Sobolev's inequality for an ellipsoidal well

A particle in three dimensions has H = −∇² − λv (ħ²/2m = 1), with v = s²/(s² + 1)⁴ and s² = x² + xy + y² + 2yz + 4z². Enclose the coupling λ* above which it binds.

Bounds are rounded outwards (lower ones down, upper ones up). Their gap and ratio come from the rounded numbers as printed.

Sobolev's inequality ∫|∇ψ|² ≥ 3(π/2)^(4/3)‖ψ‖₆² and Hölder's exclude binding while λ(∫v^(3/2))^(2/3) ≤ 3(π/2)^(4/3). The form s² has the matrix [[1, 1/2, 0], [1/2, 1, 1], [0, 1, 4]], with determinant 2 and trace 6. As ∫s²v^(3/2) ds = 1/60, ∫v^(3/2) = 4π·(1/60)/√2 = √2·π/30, and λ* ≥ 3(225π²/8)^(1/3) > 19.56.

For a trial function f(s), cut off far out, |∇s|² averages to a third of the trace. Here f = 1/√(s² + 1) has ∫s²f′² ds = 3π/16 and ∫s²vf² ds = 3π/256, so λ* ≤ 2·(3π/16)/(3π/256) = 32.

So 19.56 ≤ λ* ≤ 32.00, a gap of 39% of the upper bound. The bounds' ratio is 1.64, of which a factor 1.59 is the arithmetic over the geometric mean of the matrix's eigenvalues.